Thermal correlation of the spin-½ anisotropic XY antiferromagnet in a field on the chain of linked triangles at T = 8

The infinite chain of linked triangles has sites A, B and C in each cell (x). The bonds are A–B, A–C, A–C(−1), B–C and their translates, where a bare letter means cell 0. Each site has Pauli matrices X, Y, Z, and H is the sum of 2 XᵢXⱼ + YᵢYⱼ over bonds and −3 Zᵢ over sites. Bound ⟨X₁X₂⟩, where spin 1 is on A and spin 2 is on B, in any equilibrium state at temperature T = 8 that has all of H's symmetries.

Bounds are rounded outwards (lower ones down, upper ones up), unless marked "about". Gaps come from the printed numbers.

In equilibrium no local operator a can lower the free energy, which gives the energy–entropy balance ⟨a†[H,a]⟩/T ≥ ⟨a†a⟩ ln(⟨a†a⟩/⟨aa†⟩). The right side is convex, and so at least its tangent (1 + t)⟨a†a⟩ − c⟨aa†⟩ whenever c ≥ eᵗ.

Number the nearby sites 3 = C, 4 = C(−1). Then [H, X₁] = −2iZ₁Y₂ − 2iZ₁Y₃ − 2iZ₁Y₄ − 6iY₁ and [H, Z₁] = −4iY₁X₂ + 2iX₁Y₂ − 4iY₁X₃ + 2iX₁Y₃ − 4iY₁X₄ + 2iX₁Y₄, and so on. Symmetry, with complex conjugation, reduces the averages needed below to m₁ = ⟨X₁X₂⟩, m₂ = ⟨Y₁Y₂⟩, m₃ = ⟨Z₁Z₂⟩, m₄ = ⟨Y₁Y₄⟩, m₅ = ⟨Y₂Y₄⟩, m₆ = ⟨X₁X₄⟩, m₇ = ⟨X₂X₄⟩, m₈ = ⟨Z₂⟩, m₉ = ⟨Z₁⟩, m₁₀ = ⟨Y₁Y₃⟩, m₁₁ = ⟨Z₁Z₄⟩, m₁₂ = ⟨X₁X₃⟩, m₁₃ = ⟨Y₁Y₂Z₃⟩, m₁₄ = ⟨X₁Z₂X₃⟩, m₁₅ = ⟨Z₁Y₂Y₄⟩ and m₁₆ = ⟨Z₁Z₃⟩. Each inequality is scaled to whole numbers.

For a lower bound:
a = −iY₂ + X₁Z₂ + iY₁ − Z₁X₂ has ⟨a†a⟩ = 4 − 4m₁ − 4m₂ − 4m₃, ⟨aa†⟩ = 4 + 4m₁ − 4m₂ + 4m₃ and ⟨a†[H,a]⟩ = 16 − 16m₁ − 16m₂ − 16m₃ − 4m₄ + 4m₅ − 8m₆ + 8m₇, and with t = 1, c = 11/4 gives 10 + 34m₁ − 10m₂ + 34m₃ − m₄ + m₅ − 2m₆ + 2m₇ ≥ 0.
a = −iY₂ + X₁Z₂ − iY₁ + Z₁X₂ has ⟨a†a⟩ = 4 − 4m₁ + 4m₂ + 4m₃, ⟨aa†⟩ = 4 + 4m₁ + 4m₂ − 4m₃ and ⟨a†[H,a]⟩ = 16 − 16m₁ + 8m₂ + 16m₃ − 4m₄ − 4m₅ − 8m₆ + 8m₇ + 24m₈ + 24m₉ − 8m₁₀, and with t = 3/2, c = 9/2 gives 20 + 52m₁ + 18m₂ − 52m₃ − m₄ − m₅ − 2m₆ + 2m₇ + 6m₈ + 6m₉ − 2m₁₀ ≥ 0.
The positive operator (1 + X₁X₄)(1 + Y₁Y₄) gives 1 + m₄ + m₆ − m₁₁ ≥ 0.
The positive operator (1 − Z₄)(1 − Z₁) gives 1 − 2m₉ + m₁₁ ≥ 0.
Added with weights 11, 7, 18, 18, these make 286 + 738m₁ + 16m₂ + 10m₃ + 4m₅ − 18m₆ + 36m₇ + 42m₈ + 6m₉ − 14m₁₀ ≥ 0. As no m exceeds 1 in size, m₁ ≥ −24/41, about −0.585.

For an upper bound:
a = −iY₂ − X₁Z₂ has ⟨a†a⟩ = 2 + 2m₁, ⟨aa†⟩ = 2 − 2m₁ and ⟨a†[H,a]⟩ = −8 − 16m₁ − 2m₂ − 2m₄ + 6m₈ + 6m₉ − 2m₁₀ − 8m₁₂, and with t = 1/4, c = 9/7 gives −26 − 198m₁ − 7m₂ − 7m₄ + 21m₈ + 21m₉ − 7m₁₀ − 28m₁₂ ≥ 0.
a = X₂ − iY₂ − X₁Z₂ has ⟨a†a⟩ = 3 + 2m₁ + 2m₈, ⟨aa†⟩ = 3 − 2m₁ − 2m₈ and ⟨a†[H,a]⟩ = 4 − 10m₁ − 2m₄ + 8m₈ + 4m₉ − 2m₁₀ − 8m₁₂ + 2m₁₃ − 4m₁₄ + 2m₁₅, and with t = 1/2, c = 5/3 gives 12 − 91m₁ − 3m₄ − 64m₈ + 6m₉ − 3m₁₀ − 12m₁₂ + 3m₁₃ − 6m₁₄ + 3m₁₅ ≥ 0.
The positive operator (1 + X₁X₃)(1 + Y₁Y₃) gives 1 + m₁₀ + m₁₂ − m₁₆ ≥ 0.
The positive operator (1 − X₂X₃)(1 + X₁X₃) gives 1 − 2m₁ + m₁₂ ≥ 0.
The positive operator (1 − Z₃)(1 − Z₁) gives 1 − 2m₉ + m₁₆ ≥ 0.
Added with weights 3, 1, 22, 65, 22, these make 43 − 815m₁ − 21m₂ − 24m₄ − m₈ + 25m₉ − 2m₁₀ − 9m₁₂ + 3m₁₃ − 6m₁₄ + 3m₁₅ ≥ 0. As no m exceeds 1 in size, m₁ ≤ 137/815, about 0.168.

Imposing this for every a on k connected sites, at 12 equally spaced t up to ±1.375, with stationarity and positive density matrices on k + 1 sites, is a semidefinite program. Gaps are relative to the size of a 14-site cluster's uncertified −0.17.
k | shapes of k sites | unknown averages | m₁ ≥ | m₁ ≤ | gap | time
1 | 2 | 11 | −1.000 | 0.239 | 729% | 0.6 s
2 | 3 | 36 | −0.364 | −0.021 | 202% | 0.5 s
3 | 3 | 177 | −0.224 | −0.116 | 64% | 5 s

At k = 3, the range is [−0.695, 0.785] without the balance inequalities, [−0.342, −0.095] with only the negative t, [−0.228, −0.100] with only the positive t, and [−0.228, −0.113] with four t up to ±1.125. Leaving out stationarity gives [−0.242, −0.100]. At other temperatures, with the t spaced to suit, it is [−0.062, −0.054] at T = 32, [−0.121, −0.090] at T = 16, [−0.342, −0.088] at T = 4 and [−0.364, −0.039] at T = 2.